The lowest energy per electron in the attractive Hubbard model on a two-dimensional net with four-rings and two sites per cell

Spin-½ electrons move on an infinite two-dimensional lattice with sites A and B in each cell. Each cell's bonds, with the far end's cell offset in brackets, are of two types:
  α: A–B, A–B(0,1)
  β: B–B(1,0), B–B(1,1)
Coordination numbers are 2 for A, and 6 for B.

  H = −Σ_bonds t T_ij + Σ_sites U d_i,

with T_ij = Σ_σ (c†_iσ c_jσ + h.c.), n_i = n_i↑ + n_i↓ and d_i = n_i↑ n_i↓. Here t = 1 and U = −3. What is the least x = x_c for which H + xN ≥ 0 at every electron number N? Then −x_c is the infimum of the energy per electron.

Bounds are rounded outwards (lower ones down, upper ones up), and Lanczos's values of Δ up. Percentages come from the printed bounds.

A lower bound on x_c. A pair of energy Δ shows that x_c ≥ −Δ/2. At wave vector k the one-electron levels solve ε² + (2 cos k₁ + 2 cos(k₁ + k₂))ε − 2 − 2 cos k₂ = 0. Apply c†_A↑ c†_A↓ + 4 c†_B↑ c†_B↓, summed over the cells R with phase exp(ik·R) at k = (0, 0), to the empty lattice. Lanczos's recursion from this state has the diagonal elements −3, 0, −6/23071, ≈−0.0018722, ≈−0.0019059 and squared couplings 356/17, 46142/1513, ≈22.407, ≈23.872. Numbers marked ≈ are rounded from exact fractions, which the later steps use. Two vectors give Δ = −1.5 − √(2.25 + 356/17) ≤ −6.3157, and further ones −8.0002, −8.6830 and −9.0202.
A larger basis has every configuration, up to translation, that H reaches in a few steps from a pair within one site. With 128 of them, the lowest Δ is about −9.097 at k = (0, 0), −8.038 at (0, π/2), −5.941 at (0, π), −7.304 at (2π/3, −2π/3), −5.398 at (2π/3, 2π/3), −5.632 at (π, 0) and −5.801 at (π, π/2). At k = (0, 0) the proved bounds are:
steps | configurations | x_c is at least
1 | 10 | 3.1580
2 | 32 | 4.0045
3 | 72 | 4.3761
4 | 128 | 4.5485
6 | 288 | 4.6946
9 | 648 | 4.7683
10 | 800 | 4.7801
One electron at k = (0, 0) has energy at most −4.8284, so x_c ≥ 4.8284, which is better.

An upper bound. Spread the terms of one cell of H + xN over equivalent places in a cluster operator h, or in several (I, II, …). The whole is then a positive sum of symmetric copies of these, so if the empty state is lowest in each, it is an exact ground state. The table has the least x for which this was proved, with each type of term's total shared equally and with the shares optimized. In equal sharing, each of several clusters counts once for every symmetric copy that it has per cell. Sites are named by position, so B10 is site B of cell (1,0).
row | sites | bonds | equal weights | optimized | excess over 4.8284 | seconds
(a) | A00 B00; B00 B10 | 1α; 1β | 6.797 | 5.561 | 15% | <0.1
(b) | A00 B00 B11 | 1α 1β | 5.587 | 5.509 | 14% | <0.1
(c) | A00 B00 B01 B11 | 2α 2β | 5.426 | 5.323 | 10% | <0.1
(d) | B00 A10 B10 B11 B21 | 2α 4β | 5.298 | 5.223 | 8.2% | <0.1
(e) | A00 B00 B01 A10 B10 B11 | 4α 3β | 5.510 | 5.210 | 7.9% | 0.3
(f) | A00 B00 B01 A10 B10 B11 B21 | 4α 5β | 5.412 | 5.146 | 6.6% | 1
(g) | B00 B01 A10 B10 A11 B11 B21 B22 | 3α 6β | 6.300 | 5.099 | 5.6% | 4

Row (a), with sites numbered from 1 as listed, has bonds α 12 in I and β 12 in II. At x = 5.57, take
  h on I = −2 T_12 − 3 d_1 + 0.072 d_2 + 5.57 n_1 + 0.723 n_2.
  h on II = −2 T_12 − 3.072(d_1 + d_2)/2 + 4.847(n_1 + n_2)/2.
With 1, 2, … electrons the lowest levels are all positive: about 0.004, 0.009, 5.79, 9.66 on I; 0.42, 0.006, 3.73, 6.62 on II. So x_c ≤ 5.57. The table's 5.561 has a separate certificate, not shown, with less rounded coefficients.

Row (b) has bonds α 12, β 23. At x = 5.51, take
  h = −2 T_12 − 2 T_23 − 3 d_1 − 2.846 d_2 − 0.154 d_3 + 5.51 n_1 + 3.747 n_2 + 1.763 n_3.
The levels are all positive: about 0.28, 0.002, 3.17, 5.85, 11.62, 16.04. So x_c ≤ 5.51. The table's 5.509 has a separate certificate.

Row (c) has bonds α 12 13, β 24 34. At x = 5.33, take
  h = −2(T_12 + T_13)/2 − 2(T_24 + T_34)/2 − 3 d_1 − 1.307(d_2 + d_3)/2 − 1.693 d_4 + 5.33 n_1 + 2.9(n_2 + n_3)/2 + 2.43 n_4.
The levels are all positive: about 0.18, 0.005, 1.25, 2.16, 4.83, 6.73, 11.91, 15.32. So x_c ≤ 5.33. The table's 5.323 has a separate certificate.

Row (d) has bonds α 23 24, β 13 14 35 45. At x = 5.23, take
  h = −2(T_23 + T_24)/2 − 2(T_13 + T_14 + T_35 + T_45)/4 − 3 d_2 − 1.201(d_1 + d_5)/2 − 1.799(d_3 + d_4)/2 + 5.23 n_2 + 2.144(n_1 + n_5)/2 + 3.086(n_3 + n_4)/2.
The levels are all positive: about 0.11, 0.004, 0.92, 1.54, 2.86, 3.73, 5.28, 6.59, 11.76, 14.92. So x_c ≤ 5.23. The table's 5.223 has a separate certificate.

Row (g) is best, and equal weights reach only 5.298. Result: 4.8284 ≤ x_c ≤ 5.099. So no larger complex can lie more than 0.2706 per electron below the best of the trial states. The upper bound comes from row (g), by a separate certificate that is not shown.